Free energy of the spin-½ Kitaev–Heisenberg model on the hyperoctagon lattice at T = 8

The infinite hyperoctagon lattice has sites A, B, C and D in each cell (x,y,z). With a bare letter meaning cell 0, the bonds of type 1 are the translates of A–B and C–D(0,1,0); those of type 2 are the translates of A–C(1,0,0) and B–D; those of type 3 are the translates of A–D(0,0,−1) and B–C. Each site has Pauli matrices X, Y, Z, and H is the sum of −5 XᵢXⱼ − YᵢYⱼ − ZᵢZⱼ over bonds of type 1, −XᵢXⱼ − 5 YᵢYⱼ − ZᵢZⱼ over bonds of type 2 and −XᵢXⱼ − YᵢYⱼ − 5 ZᵢZⱼ over bonds of type 3. Bound f = −T ln tr e^(−H/T) per site.

Bounds are rounded outwards (lower ones down, upper ones up). Gaps and their scale Δ come from the printed numbers, and Δ is rounded up.

Cover the lattice with copies of a tile of N sites. The product of their Gibbs states gives Nf ≤ −T ln tr e^(−H_tile/T) + ⟨cut bonds⟩ (Gibbs–Bogoliubov). For a lower bound, put bonds related by H's symmetries in one class, and divide each coupling in the tile by the share of its class that the tiles keep. H is then the mean of that tiling's symmetric images, and as f is concave in H, Nf is at least the scaled tile's free energy.

The tile 1 = A, 2 = B, 3 = C, 4 = D has these levels.
even number of ↓: −2 − √57, −9 (×2), 2 − √97, −2 + √57, 9 (×2), 2 + √97
odd number of ↓: −2 − √57 (×2), 2 − √97 (×2), −2 + √57 (×2), 2 + √97 (×2)
The trace is 3e^(1.1937293) + 2e^(9/8) + 3e^(0.981107) + 3e^(−0.693729) + 2e^(−9/8) + 3e^(−1.48111) ≈ 26.8913, and the cut bonds average zero, so f ≤ −6.5836. Scaling 1–2, 2–3, 2–4 by 2 makes the trace 3e^(2.387459) + 2e^(9/4) + 3e^(1.96221) + 3e^(−1.3875) + 2e^(−9/4) + 3e^(−2.962) ≈ 74.093, so f ≥ −8.6107.

These are the bounds from the most compact tiles found, with times that leave out that search.
N | bonds kept | f ≥ | f ≤ | time
4 | 3 of 6 | −8.6107 | −6.5836 | 0.01 s
8 | 7 of 12 | −8.3757 | −6.7454 | 0.03 s

Now order the sites by z, then y, then x, then letter. Give each a shield, a few earlier sites, and let h be its bonds to earlier sites. By strong subadditivity, f is at least the mean over sites of ⟨h⟩ − T[S(site and shield) − S(shield)]. Each term alone is at least −T ln λmax(R), where R is e^(−h/T) traced over the site.
A has the earlier neighbour D(0,0,−1), and R = 2.420. Its shield then grows by C(0,−1,0), A(−1,0,0), C(1,−1,0).
B has the earlier neighbour A, and R = 2.420. Its shield then grows by C(0,−1,0), A(−1,0,0), D(0,1,−1).
C has the earlier neighbours B, A(−1,0,0), and R has eigenvalues 2.568, 2.895 (×2), 3.136. Its shield then grows by D(0,1,−1), D(−1,1,−1).
D has the earlier neighbours B, C(0,−1,0), and R has eigenvalues 2.568, 2.895 (×2), 3.136. Its shield then grows by D(−1,0,0), D(−1,−1,0).
So −2 ln(2.420 × 2.420 × 3.136 × 3.136) gives f ≥ −8.11. The Markov entropy decomposition instead minimizes that mean over density matrices that agree wherever their images under H's symmetries overlap, with shields grown to k sites. Its gap to the best tiling's f ≤ −6.7454 is given relative to Δ = 2.21, the most that the best lower bound lets f lie below −T ln 2.
k | unknown averages | f ≥ | gap/Δ | time
1 | 4 | −7.7866 | 47% | 0.1 s
2 | 10 | −7.7589 | 46% | 0.1 s
3 | 101 | −7.7509 | 45% | 0.3 s
4 | 440 | −7.7509 | 45% | 1 s

These are some uncertified averages in the density matrices that attain those bounds, with a dash where none of them holds the sites.
average | k = 1 | k = 2 | k = 4
⟨XX⟩ on A, B | 0.501 | 0.505 | 0.504
⟨YY⟩ on A, B | 0.079 | 0.061 | 0.055
⟨XX⟩ on A, C(0,−1,0) | – | 0.038 | 0.021
⟨XX⟩ on D(0,0,−1), C(0,−1,0) | – | 0.036 | 0.002
⟨XX⟩ on B, C(0,−1,0) | 0.164 | 0.074 | 0.046
⟨XX⟩ on B, A(−1,0,0) | 0.044 | 0.015 | 0.008

With translations as the only lattice symmetry, k = 3 gives −7.7593. For comparison, the high-temperature series −T ln 2 − (81/4)T⁻¹ + (15/2)T⁻² + (3339/8)T⁻³ is no bound. It is set beside the bounds on f here.
T | k = 3 ≥ | tiles ≤ | series
32 | −22.803 | −22.540 | −22.793
16 | −12.297 | −11.777 | −12.225
8 | −7.751 | −6.745 | −7.144
4 | −6.243 | −4.543 | −0.845
2 | −5.789 | −3.585 | 42.536